Using the spin of an open shell in a 2-RDM bound: 9 electrons in 6 orbitals of the radical cation of selenium dioxide with its O1–Se and Se–O3 bonds stretched to 1.75 Å

O₂Se⁺, the radical cation of selenium dioxide (SMILES O=[Se]=O, with its heavy atoms numbered from the left), with its O1–Se and Se–O3 bonds stretched from 1.53 to 1.75 Å. It lies in the yz plane. We keep 9 electrons in 6 localized ROHF/def2-SVP orbitals of the doublet, and freeze the other 40. Filled in the mean field: 1 = s(O3), 2 = px(O1), 3 = p(O3), 4 = πx(Se–O3). Half filled: 5 = p(O1). Empty: 6 = πx*(Se–O3).

H = Σ h_pq E_pq + ½ Σ (pq|rs)(E_pq E_rs − δ_qr E_ps), where E_pq = a_p†a_q + b_p†b_q, and a and b annihilate up and down electrons. Our bounds are for this finite model, defined by these rounded integrals, with h_pq = h_qp, (pq|rs) = (qp|rs) = (rs|pq) and all others zero. All energies are in millihartree.
h11 = −5088, h22 = −3412, h33 = −4546, h44 = −4033, h55 = −3456, h66 = −3442, h13 = −16, h15 = −29, h24 = 127, h26 = −7, h35 = 5, h46 = 770
(11|11) = 837, (11|22) = 177, (11|33) = 729, (11|44) = 565, (11|55) = 179, (11|66) = 427, (22|22) = 718, (22|33) = 192, (22|44) = 214, (22|55) = 677, (22|66) = 286, (33|33) = 748, (33|44) = 542, (33|55) = 194, (33|66) = 415, (44|44) = 510, (44|55) = 210, (44|66) = 419, (55|55) = 785, (55|66) = 276, (66|66) = 401
(12|12) = 2, (13|13) = 132, (14|14) = 83, (15|15) = 4, (16|16) = 54, (23|23) = 1, (24|24) = 7, (25|25) = 36, (26|26) = 47, (34|34) = 25, (35|35) = 1, (36|36) = 14, (45|45) = 1, (46|46) = 148, (56|56) = 4
(11|13) = 3, (11|15) = 35, (11|24) = −45, (11|26) = 51, (11|35) = −3, (11|46) = −233, (22|13) = 3, (22|15) = −20, (22|26) = −125, (22|35) = 3, (22|46) = 44, (33|13) = 6, (33|15) = 19, (33|24) = −38, (33|26) = 47, (33|35) = −4, (33|46) = −193, (44|13) = −1, (44|15) = 10, (44|24) = −23, (44|26) = 46, (44|35) = −2, (44|46) = −122, (55|13) = 4, (55|15) = −23, (55|24) = −1, (55|26) = −118, (55|35) = 3, (55|46) = 38, (66|13) = −1, (66|15) = 3, (66|24) = −5, (66|26) = 27, (66|46) = −35
(12|14) = −13, (12|16) = 10, (12|25) = −1, (13|15) = −1, (13|26) = −1, (13|35) = 1, (13|46) = −5, (14|16) = −66, (14|36) = −2, (14|56) = −1, (15|24) = −2, (15|26) = 6, (15|46) = −12, (16|34) = −1, (16|36) = 1, (16|45) = −1, (23|34) = −3, (23|36) = 3, (24|26) = 2, (24|46) = 31, (25|45) = −1, (25|56) = −10, (26|46) = −12, (34|36) = −17, (35|46) = 2

How cheaply can we narrow the window on the energy E of the lowest doublet, and how much comes from its spin alone? The variational 2-RDM (two-electron reduced density matrix) lower bound, or bootstrap, is a semidefinite program. Its unknowns are the one- and two-body moments (expectation values), and it minimizes ⟨H⟩ under conditions that the true state meets. The moments that it finds, the minimizer, need not be those of any state. They can be taken real, and averaged over spin rotations and the changes of orbitals' signs that leave H unchanged. For an open shell, averaging over rotations makes the program smaller but the bound weaker. We start with the sum rules ⟨N⟩ = 9, ⟨E_pq N⟩ = 9⟨E_pq⟩ and ⟨S²⟩ = ¾, and with ⟨O†O⟩ ≥ 0 for every O that removes two electrons (the P condition), adds two (Q) or moves one (G). Our plan from the start is to take the state with Sz = S in place of the average over rotations. In the first step we compare that with some cheap conditions, and then we set a target for the gap. At each later step we try further conditions, going on to larger ones, up to a limit, if none gains much. We shortlist them by their results, and from that list keep the cheapest that meets the target, or else the cheapest that gains at least half as much as the best.

For orbital 1, say, α1 = a1†a1, β1 = b1†b1, α1′ = 1 − α1, n1 = E11, m1 = 2 − n1, q1 = n1 − 1, S1 is its spin, and s1 and d1 project on single and double occupation. A configuration lists the number of electrons in each orbital. The upper bound comes from a truncated configuration-interaction (CI) trial state, here CI in the configurations 222210, 222012, 222111, 212112, 212211, 202212, 022212, 112221, 122121, 220212, 211221 and 221220, at −23201.549. Its main configurations, with their weights rounded down, are 222210 87.7%, 222012 9.9%, 222111 1.3%, 212112 0.56%, 212211 0.16%, 202212 0.14%. We build several such states with the help of full CI, which is affordable here, and pick one with a small error. Full CI also guides the search, by showing how much is left to gain. Numbers are computed in floating point unless they are called proved. Proved bounds are rounded outwards. Unproved energies and gains can be off by 1 in their last digit, as we round them so that they add up. Working uses the printed numbers, an expectation value given without working uses the unrounded moments, and a 0 may be a small number rounded.

Step 1. P, Q and G give −23209.832, which leaves a gap of 8.283. We show a few of the moments, rounded, in units of 10⁻⁴. We mostly pick ones that differ a lot from the trial state's, or that a test below depends on.
moment | meaning | trial state | minimizer
d6 | πx*(Se–O3) doubly occupied | 1071 | 1110
q5 | excess electrons in p(O1) | 2 | 2443
s5 | p(O1) singly occupied | 9998 | 7550
S2·S6 | spin correlation of px(O1) and πx*(Se–O3) | 3 | −688
S4·S5 | spin correlation of πx(Se–O3) and p(O1) | −42 | 172
S5·S6 | spin correlation of p(O1) and πx*(Se–O3) | 17 | 129
E62 | an electron from px(O1) to πx*(Se–O3) | 68 | 1294
Against the trial state, the minimizer changes the terms of H that move no electrons by +39.54. Among the others, it saves most on moving an electron from px(O1) to πx*(Se–O3) (−36.31).

In this step we search separately for inequalities that involve the total spin, and reserve up to two numbered tests for them, even if other kinds of test promise more. To find the other numbered tests, we scan thousands of simple inequalities and equations at the minimizer, and pick a few that it breaks, favouring short ones with a large estimated gain.

(1) While p(O1) holds one electron, the other orbitals have spin 0 or 1, to make ½ in all. Then S5·S = ½(S² + S5² − (S − S5)²) is ¾ or −¼. So S5·S ≤ ¾ s5.
⟨S5·S⟩ = ⟨¾ s5 + S1·S5 + S2·S5 + S3·S5 + S4·S5 + S5·S6⟩ = ¾(7550) + (−3) + 2 + 0 + 172 + 129 = 5962.5
⟨¾ s5 − S5·S⟩ = ¾(7550) − 5962.5 = −300, which is impossible. The trial state gives 27.3.

(2) Let T = S3 + S5, the spin of p(O3) and p(O1), and R = S − T. They must couple to spin ½, so T·S = ½(S² + T² − R²) is 0 if T² = 0, and otherwise has these ranges: T² = ¾, −¼ to ¾; T² = 2, −½ to 1. So T² − T·S ≥ 0.
⟨T·R⟩ = ⟨S1·S3 + S2·S3 + S3·S4 + S3·S6 + S1·S5 + S2·S5 + S4·S5 + S5·S6⟩ = 0 + 5 + 2 + 7 + (−3) + 2 + 172 + 129 = 314
With T·S = T² + T·R, ⟨T² − T·S⟩ = ⟨−T·R⟩ = −314, which is impossible. The trial state gives 27.3.

(3) The spin of px(O1) can couple to πx*(Se–O3) only while that holds one electron, and S2·S6 is −¾ in a singlet and ¼ in a triplet. So S2·S6 ≥ −¾ s6.
⟨¾ s6 + S2·S6⟩ = ¾(604) + (−688) = −235, which is impossible. The trial state gives 115. Mixing in 235/350 ≈ 67% of the trial state would repair it, so alone it can close at most that much of the gap.

Erdahl's T1 condition is ⟨O†O + OO†⟩ ≥ 0 for any sum O of products of three annihilators. The three-body terms cancel. T2 is like T1, but for products of a creator followed by two annihilators. T2′ extends T2 by letting each of its two squares add its own single annihilators, on any of the same orbitals, to O. Braces limit O to some orbitals. Three sets in braces give the orbitals for each of O's three factors. Doublet or quartet limits O to that spin.
A condition's cost is its number of Lagrange multipliers: one for an equation or inequality, and r(r + 1)/2 for each spin block with r rows, which makes 2034 for P, Q and G. Its least eigenvalue is that of its matrix at the current minimizer, in the moments' units, with a row for each distinct product of operators. Its gain is the rise in the bound when we add it and solve again.
Instead of averaging over rotations, we can take the member |ψ⟩ of the multiplet with Sz = S. Its up and down moments are then separate unknowns, the sum rules say that N↑ − 5, N↓ − 4 and S₊ = Σ a_p†b_p annihilate it, and each block has one change in Sz instead of one spin.
To search for good orbitals for a type of condition, we estimate the gains of many choices, solve with up to three of the most promising, and list the best. Other candidates may just take the orbitals of a numbered test. In all we solve with 14 conditions, and list 10.
condition | cost | least eigenvalue | gain
(2) alone | 1 | – | 0.933
(1) alone | 1 | – | 0.696
(3) alone | 1 | – | 0.792
(1) for every choice of orbitals | 6 | – | 0.995
(2) for every choice of orbitals | 15 | – | 1.271
T2′ on {2,4,6}†{4}{2,6} | 192 | −261 | 2.814
quartet T1 | 210 | −99 | 0.463
quartet T2 on {2,4,5,6} | 300 | −299 | 3.808
doublet T2 on {2,5,6}†{2,4,6}{4,5,6} | 903 | −333 | 2.589
P, Q and G for Sz = S | 5772 | – | 5.534
Taking Sz = S gains most in this table, but we put a low cap on the others' cost. Adding all of T1 instead would gain 3.018 at a cost of 2695. As planned, we take Sz = S from now on, and the gap falls to 2.749. We set a target of 0.3.

Step 2.
moment | meaning | trial state | minimizer
s5 | p(O1) singly occupied | 9998 | 9063
m2q5 | holes in px(O1) times excess electrons in p(O1) | 1 | 927
α2 − β2 | spin density of px(O1) | 22 | 523
α5 − β5 | spin density of p(O1) | 9962 | 8982
S4·S5 | spin correlation of πx(Se–O3) and p(O1) | −42 | −99

The negative eigenvalues of the whole T1 matrix, over spin orbitals, add up to −416 in those units, with most weight on products of the orbitals 225 (28%), 246 (26%), 466 (13%) and 366 (10%). Those of T2 add up to −3611, led by 2†46 (8%), 6†25 (6%), 6†26 (5%) and 4†45 (5%).

(4) In a doublet, the spins of p(O3) and πx(Se–O3) are correlated equally along every axis, since S3·S4 − 3 S3z S4z has spin 2, which can't couple ½ to ½.
⟨S3·S4 − 3 S3z S4z⟩ = ⟨−½ α3′α4′ + ½ β3′α4′ + ½ α3′β4′ − a3†b4†b3a4 − ½ β3′β4′⟩ = −½(0) + ½(4) + ½(0) − 0 − ½(47) = −21.5, which is impossible.

(5) X = α4′ + β5 − β4′ takes integer values, so X(X − 1) ≥ 0.
⟨½X(X − 1)⟩ = ⟨β4′ − α4′β4′ + α4′β5 − β4′β5⟩ = 1225 − 933 + 128 − 505 = −85, which is impossible. The trial state gives 66. So alone it can close at most 85/151 ≈ 56% of the gap.

(6) This tests the amplitude for moving an electron from px(O1) to πx*(Se–O3) with the T1 operators u = a2b2b5, v = a2b5b6 and w = b5a6b6, writing (u,v) for ⟨u†v + vu†⟩.
(u,u) = ⟨α2β2β5 + α2′β2′β5′⟩ = ⟨β5 + α2′β2′ − α2′β5 − β2′β5⟩ = 976 + 102 − 239 − 702 = 137
(v,v) = ⟨α2β5β6 + α2′β5′β6′⟩ = ⟨α2′ − α2′β5 − α2′β6 + β5β6⟩ = 272 − 239 − 123 + 430 = 340
(w,w) = ⟨β5α6β6 + β5′α6′β6′⟩ = ⟨1 − β5 − α6 − β6 + β5α6 + β5β6 + α6β6⟩ = 10000 − 976 − 1370 − 1243 + 408 + 430 + 1078 = 8327
(u,v) = ⟨b6†b2α2′ − b6†b2β5⟩ = −47 − 209 = −256
(u,w) = ⟨a6†b6†b2a2⟩ = −902
(v,w) = ⟨a6†a2 − a6†a2β5 − a6†a2β6⟩ = 135 − 97 − (−56) = 94
For O = 10u + 6v + w, (O,O) = 100(137) + 36(340) + 8327 + 120(−256) + 20(−902) + 12(94) = −13365, which is impossible. The trial state gives 2436.

We can ask that a few orbitals have a positive reduced density matrix, with only the electron numbers and spins that the other orbitals can complete. Its higher moments are new unknowns, shared with any other condition on those orbitals. Spin-resolved P, Q and G count only the part of O|ψ⟩ whose spin equals its Sz = M ≥ 0. With O′ = [S₊, O] and O″ = [S₊, O′], its squared norm is ⟨O†O⟩ − ⟨O′†O′⟩/(2M + 2) + ⟨O″†O″⟩/(2(2M + 2)(2M + 3)). The quadrupole sum rules say that all two-body operators of spin 2 have zero expectation in a doublet.
We solve with 17 conditions, and list 12. From a long list like this one we also drop some at random, but never the best of all.
condition | cost | least eigenvalue | gain
(5) alone | 1 | – | 0.052
density matrix of {4,5} | 21 | – | 0.077
T1 on {2,5,6} | 92 | −116 | 0.610
density matrix of {2,5,6} | 100 | – | 2.142
quadrupole sum rules | 120 | – | 0.396
(6) for every choice of orbitals | 120 | – | 0.444
T2′ on {4,5} | 216 | −85 | 0.052
T2 on {2,4,6}†{4}{2,4,6} | 504 | −113 | 0.408
T1 on {2,4,5,6} | 620 | −142 | 0.993
spin-resolved P | 786 | 63 | 0.000
spin-resolved Q | 786 | 0 | 0.000
spin-resolved G | 3294 | −29 | 0.189
We keep the density matrix of {2,5,6}, and the gap falls to 0.607.

Step 3.
moment | meaning | trial state | minimizer
q5 | excess electrons in p(O1) | 2 | 383
s5 | p(O1) singly occupied | 9998 | 9616
α2 − β2 | spin density of px(O1) | 22 | 233
α5 − β5 | spin density of p(O1) | 9962 | 9570
E62 | an electron from px(O1) to πx*(Se–O3) | 68 | 245

The negative eigenvalues of T1 add up to −53, led by 466 (33%), 225 (17%), 366 (15%) and 246 (13%). Those of T2 add up to −645, led by 2†46 (8%), 6†46 (5%), 4†46 (5%) and 6†25 (5%).

(7) In a doublet, the spins of p(O1) and πx*(Se–O3) are correlated equally along every axis, since S5·S6 − 3 S5z S6z has spin 2, which can't couple ½ to ½.
⟨S5·S6 − 3 S5z S6z⟩ = ⟨−½ α5α6 + ½ β5α6 + ½ α5β6 − a5†b6†b5a6 − ½ β5β6⟩ = −½(1200) + ½(149) + ½(1126) − (−11) − ½(108) = −5.5, which is impossible.

We solve with 20 conditions, and list 12.
condition | cost | least eigenvalue | gain
T1 on {2,4,6} | 92 | −21 | 0.062
T2 on {1,5} | 116 | −0.88 | 0.002
quadrupole sum rules | 120 | – | 0.092
T2 on {2,6}†{5}{2,4} | 176 | −9.6 | 0.035
density matrices of {1,4,5}, {1,5,6}, {2,4,5} and {2,4,6} | 400 | – | 0.360
T1 on {2,6}{2,4,6}{4,5,6} | 440 | −21 | 0.088
T1 on {2,4,5,6} | 620 | −21 | 0.089
spin-resolved P | 786 | 16 | 0.000
spin-resolved Q | 786 | 0 | 0.000
T2 on {2,4,6}†{2,5}{5,6} | 1020 | −19 | 0.175
T2 on {2,4,6} | 1422 | −25 | 0.080
spin-resolved G | 3294 | −4.0 | 0.053
We keep the density matrices of {1,4,5}, {1,5,6}, {2,4,5} and {2,4,6}, and the gap falls to 0.247.

That meets the target. All three spin-resolved conditions and the quadrupole sum rules, in place of our additions, would leave 2.148. Leaving out each addition in turn would lose 1.120 and 0.360. For comparison, P, Q and G for Sz = S would leave 1.593 with all of T1 at a cost of 8610, or 0.049 with all of T2′ at a cost of 109632.

For the conditions that we kept, the Lagrange multipliers write H as a constant plus terms with nonnegative expectation values (a sum-of-squares certificate, too long to print). Rounding them and the trial state, checking in exact arithmetic and rounding the result outwards proves −23201.797 ≤ E ≤ −23201.549.
Evaluating the certificate in the trial state shows where the remaining gap is, rounded so as to add up: 0.041 in Q, 0.160 in G, 0.034 in the density matrix of {2,5,6} and 0.012 in the density matrices of {1,4,5}, {1,5,6}, {2,4,5} and {2,4,6}. The other condition has under 0.001. Full CI gives −23201.598, so 0.049 of the gap is the trial state's own error.